Ground-state energy of soft matter in 6 dimensions with the flat-topped repulsion exp(−(r/1.08)⁸)

Identical classical particles lie in 6 dimensions at mean density 1, with the pair energy v(r) = exp(−(r/1.08)⁸). They may coincide. Bound e₀, the infimum of the energy per particle e over all periodic configurations, with any cell and any number of particles in it.

Bounds are rounded outwards (lower ones down, upper ones up). Unless stated otherwise, gaps come from the printed bounds, and shares of the gap are rounded so that they add up.

Poisson summation gives, for any smooth and rapidly falling radial h,
e = [ĥ(0) − h(0)]/2 + ½ Σ n (v − h)(r) + ½ Σ m ĥ(k),
where n is the mean number of partners at distance r, m ≥ 0 is the Bragg intensity at |k| > 0 (1 for each reciprocal vector of a lattice), and transforms use exp(−2πik·x). The first term is Cohn and Kumar's bound if h ≤ v and ĥ ≥ 0. Numerically v̂(0) = 7.537, and v̂ dips to −0.15 at k = 1.11, so h = v isn't allowed. The E₆* crystal has its first Bragg shell at 1.290, and putting that at the dip would take (1.290/1.11)⁶ = 2.5 particles per site.

The best trial crystal from a wider scan, and four of its rivals, with each pair on a site costing v(0) = 1. Both v and e use the unrounded r, and e covers all shells, with the tail bounded.
crystal | per site | first three r (n) on other sites | v(r) | e, at most
E₆ | 2 | 1.449 (144), 2.049 (540), 2.509 (1440) | 2.83×10⁻⁵, <10⁻¹², <10⁻¹² | 0.503
E₆* | 2 | 1.42 (108), 1.74 (144), 2.246 (864) | 0.000130, <10⁻¹², <10⁻¹² | 0.508
D₆ | 2 | 1.414 (120), 2 (504), 2.449 (1088) | 0.000176, <10⁻¹², <10⁻¹² | 0.511
E₆ | 1 | 1.29 (72), 1.825 (270), 2.235 (720) | 0.0157, <10⁻¹², <10⁻¹² | 0.565
E₆* | 1 | 1.265 (54), 1.55 (72), 2.001 (432) | 0.0287, 1.6×10⁻⁸, <10⁻¹² | 0.775
Thick alternating slabs of two crystals do better: E₆ with 2 per site (volume 0.74 per particle, e ≤ 0.566) and E₆ with 1 per site (volume 1.24 per particle, e ≤ 0.142). The lever rule gives them 12/25 and 13/25 of the particles, so e₀ ≤ 0.346.

A certificate of degree 3. With x = 0.8πr² and y = πk²/0.8, the transform takes x, x², x³ times e⁻ˣ to 3 − y, 12 − 8y + y², 60 − 60y + 15y² − y³ times 0.8^(−3) e⁻ʸ. So
h = (0.585 + 0.0639x + 0.00156x² − 0.00762x³) e⁻ˣ has
ĥ = 0.8^(−3) (0.33822 + 0.38082y − 0.11274y² + 0.00762y³) e⁻ʸ.
Interval arithmetic proves h ≤ v and ĥ ≥ 0. It's nearly tight at r = 1.38 (v = 0.0008199, h = 0.0007599) and k = 1.43 (ĥ = 4.6×10⁻⁵). With ĥ(0) = 0.66059 it gives e₀ ≥ 0.03.

Higher degrees, verified in the same way, with the best of five widths. Gaps are relative to the upper bound. The shells (uncertified) are the first with a weight over 0.001 in the relaxed optimum, the cheapest n, m ≥ 0 that obey Poisson's formula to that degree. No configuration need have them.
degree | x/πr² | r (n) | k (m) | lower bound | gap | seconds (for that width)
3 | 0.8 | 1.384 (133) | 1.435 (213) | 0.046 | 87% | 0.07
7 | 0.6 | 0 (0.21), 1.368 (111), 2.08 (842) | 1.287 (94.7) | 0.177 | 49% | 0.05
15 | 1.2 | 0 (0.24), 1.364 (106), 2.02 (608) | 1.269 (85.6), 1.878 (485) | 0.203 | 41% | 0.08
27 | 1.2 | 0 (0.25), 1.364 (106), 2.014 (583) | 1.268 (85.3), 1.872 (468) | 0.204 | 41% | 0.1
41 | 2 | 0 (0.25), 1.364 (106), 2.015 (582) | 1.268 (85.3), 1.872 (467) | 0.204 | 41% | 0.3
So 0.204 ≤ e₀ ≤ 0.346.

The gap, from unrounded values, shell by shell in the best trial state (within a slab, m is multiplied by its density):
crystal, per site | shell | n or m | share of gap
E₆, 2 | r = 0 | 1 | under 0.1%
E₆, 2 | r = 1.378 | 144 | 2.5%
E₆, 2 | k = 1.185 | 73 | 17.1%
E₆, 2 | k = 1.452 | 97.3 | 15.9%
E₆, 1 | r = 1.338 | 72 | 8.5%
E₆, 1 | r = 1.892 | 270 | 4.0%
E₆, 1 | k = 1.221 | 43.5 | 2.9%
E₆, 1 | k = 1.495 | 58.1 | 10.1%
The density difference between the slabs, which is intensity near k = 0, supplies 34.1%. Farther shells supply 4.9%.

The last h also proves e₀ ≥ 0.704ρ − 0.5 at every density ρ. If no two particles are closer than r₀, h ≤ v is only needed beyond it, and degree 41 gives e ≥ 0.232 for r₀ = 0.3, e ≥ 0.283 for r₀ = 0.5 and e ≥ 0.336 for r₀ = 0.7. That isn't enough to prove that particles must cluster.